Free energy of the four-state Potts antiferromagnet on the edge-decorated cubic lattice

The infinite edge-decorated cubic lattice has sites A, B, C and D in each cell (x,y,z). The bonds are A–C, A–C(0,0,−1), B–C, B–C(−1,0,0), C–D, C–D(0,−1,0) and their translates, where a bare letter means cell 0. Each site has one of the colours a, b, c, d, and δᵢⱼ is 1 for equal colours and 0 otherwise. The Boltzmann weight has a factor (1/4)^δᵢⱼ for each bond. Z sums these weights on a box of N sites with free boundaries. Bound p = lim (ln Z)/N, which is −βf per site.

Bounds are rounded outwards (lower ones down, upper ones up), and the gaps between them come from the printed numbers.

Give the states a, b, c, d independent probabilities (6/19, 6/19, 1/19, 6/19) on A, B and D; (1/12, 1/12, 3/4, 1/12) on C. By Gibbs–Bogoliubov, p is at least any state's entropy plus its mean log weight, here 1.1445 + (27/152) ln(1/4), so p ≥ 0.8982.

Order the sites by z, then y, then x, then letter, and write the weight as a product of one factor W per site, which depends on that site and on a few earlier ones, its shield. Summing over the last site turns its W into a number R(shield), and so on backwards, so each site multiplies Z by between min R and max R. Moving a positive factor from some sites in one W to their translates in another leaves p unchanged, and can make R more even. Each site is numbered 0, and its shield 1, 2, … is the first k of its list, but always includes those before the semicolon, with which it interacts.
A: C(0,0,−1); D(0,−1,0), C(−1,0,0), D(1,−1,0), C(0,1,−1), C(1,0,−1), D(−1,0,0)
B: C(−1,0,0); A, D(0,−1,0), D(1,−1,0), C(0,1,−1), C(1,0,−1), D(−1,0,0)
C: B, A, D(0,−1,0); D(1,−1,0), C(0,1,−1), C(1,0,−1), D(−1,0,0)
D: C; C(0,1,−1), D(−1,0,0), C(0,2,−1), C(1,1,−1), C(−1,1,−1), D(1,−1,0)
Shield states are listed up to permuting the colours.

With nothing moved, only the sites that interact with site 0 matter.
A: W = (1/4)^δ₀₁, and R = 1/4 + 3 = 13/4 always.
B: W = (1/4)^δ₀₁, and R = 1/4 + 3 = 13/4 always.
C: W = (1/4)^(δ₀₁ + δ₀₂ + δ₀₃), so R(aaa) = 1/64 + 3 = 193/64, R(aab) = R(aba) = R(abb) = 1/16 + 1/4 + 2 = 37/16, R(abc) = 3×1/4 + 1 = 7/4.
D: W = (1/4)^δ₀₁, and R = 1/4 + 3 = 13/4 always.
Hence 13/4 × 13/4 × 7/4 × 13/4 ≤ e^(4p) ≤ 13/4 × 13/4 × 193/64 × 13/4, and 1.023 ≤ p ≤ 1.160.

At k = 2, move factors from 1,2 of A to 2,0 of D and 2,3 of C to 0,2 of A.
A: W = (1/4)^δ₀₁ · (13/12)^δ₁₂ · (4/3)^δ₀₂, so R(aa) = 13/36 + 3×13/12 = 65/18, R(ab) = 1/4 + 4/3 + 2 = 43/12.
B: W = (1/4)^δ₀₁, and R = 1/4 + 3 = 13/4 always.
C: W = (1/4)^(δ₀₁ + δ₀₂ + δ₀₃) · (3/4)^δ₂₃, so R(aaa) = 3/256 + 3×3/4 = 579/256, R(aab) = R(aba) = 1/16 + 1/4 + 2 = 37/16, R(abb) = 3/16 + 3/64 + 2×3/4 = 111/64, R(abc) = 3×1/4 + 1 = 7/4.
D: W = (1/4)^δ₀₁ · (12/13)^δ₀₂, so R(aa) = 3/13 + 3 = 42/13, R(ab) = 1/4 + 12/13 + 2 = 165/52.
Hence 43/12 × 13/4 × 111/64 × 165/52 ≤ e^(4p) ≤ 65/18 × 13/4 × 37/16 × 42/13, and 1.040 ≤ p ≤ 1.119.

At k = 3, move factors from 1,2 of A to 2,0 of D; 1,2 of B to 3,0 of A; 2,3 of C to 0,2 of A; 1,2 of C to 0,2 of B and 1,3 of C to 0,3 of B.
A: W = (1/4)^δ₀₁ · (20/19)^δ₁₂ · (20/21)^δ₀₃ · (6/5)^δ₀₂, so R(aaa) = 40/133 + 3×20/19 = 460/133, R(aab) = 6/19 + 400/399 + 2×20/19 = 1366/399, R(aba) = 5/21 + 6/5 + 2 = 361/105, R(abb) = 1/4 + 8/7 + 2 = 95/28, R(abc) = 1/4 + 6/5 + 20/21 + 1 = 1429/420.
B: W = (1/4)^δ₀₁ · (21/20)^δ₁₂ · (6/5)^(δ₀₂ + δ₀₃), so R(aaa) = 189/500 + 3×21/20 = 441/125, R(aab) = 63/200 + 63/50 + 2×21/20 = 147/40, R(aba) = 3/10 + 6/5 + 2 = 7/2, R(abb) = 1/4 + 36/25 + 2 = 369/100, R(abc) = 1/4 + 2×6/5 + 1 = 73/20.
C: W = (1/4)^(δ₀₁ + δ₀₂ + δ₀₃) · (5/6)^(δ₁₂ + δ₁₃ + δ₂₃), so R(aaa) = 0.0090 + 3×0.5787 ≈ 1.745, R(aab) = R(aba) = R(abb) = 0.0521 + 0.2083 + 2×0.8333 = 1.927, R(abc) = 3×0.250 + 1 = 1.750.
D: W = (1/4)^δ₀₁ · (19/20)^δ₀₂, so R(aaa) = R(aab) = 19/80 + 3 = 259/80, R(aba) = R(abb) = R(abc) = 1/4 + 19/20 + 2 = 16/5.
Hence, rounding outwards, 95/28 × 7/2 × 1.745 × 16/5 ≤ e^(4p) ≤ 460/133 × 369/100 × 1.928 × 259/80, and 1.048 ≤ p ≤ 1.095.

Next, arbitrary moved factors are optimized for each side separately, the lower one by a local search. The upper bound is then the Markov entropy decomposition, which replaces the entropy per site by that of a site given its shield. Gaps are relative to Δ = p − 0.8664, the gain over uniformly random states, which is 0.209 at the midpoint of the best bounds.
k | shield states | p ≥ | p ≤ | gap/Δ | time
1 | 8 | 1.023 | 1.160 | 66% | 0.2 s
2 | 11 | 1.048 | 1.115 | 32% | 0.2 s
3 | 20 | 1.064 | 1.083 | 9.1% | 0.3 s
4 | 60 | 1.0726 | 1.0794 | 3.3% | 0.4 s
5 | 204 | 1.0732 | 1.0776 | 2.1% | 0.8 s
6 | 748 | 1.0738 | 1.0757 | 0.91% | 11 s
7 | 2,860 | 1.0742 | 1.0756 | 0.67% | 8 s

The Bethe approximation, 1.0748, is not excluded by the bounds. At k = 5, the upper bound is 1.160 with nothing moved, no better with one-site factors, 1.0874 with pairs, 1.0778 with triples and 1.0776 with four-site factors, as with all factors.

The local distribution that attains the k = 7 upper bound has, uncertified, ⟨δᵢⱼ⟩ = 0.076, against 0.118 in the product state. With the weight (1/4)^(δᵢⱼ) changed to w^(δᵢⱼ), w = 5/22 gives p ≤ 1.0653 and w = 11/40 gives p ≤ 1.0870. As p is convex in ln w, with slope (3/2)⟨δᵢⱼ⟩, chords to p ≥ 1.0742 prove 0.062 ≤ ⟨δᵢⱼ⟩ ≤ 0.090, averaged over bonds. For the entropy s = p − (3/2)⟨δᵢⱼ⟩ ln(1/4) that means 1.203 ≤ s ≤ 1.263, out of ln 4 = 1.386.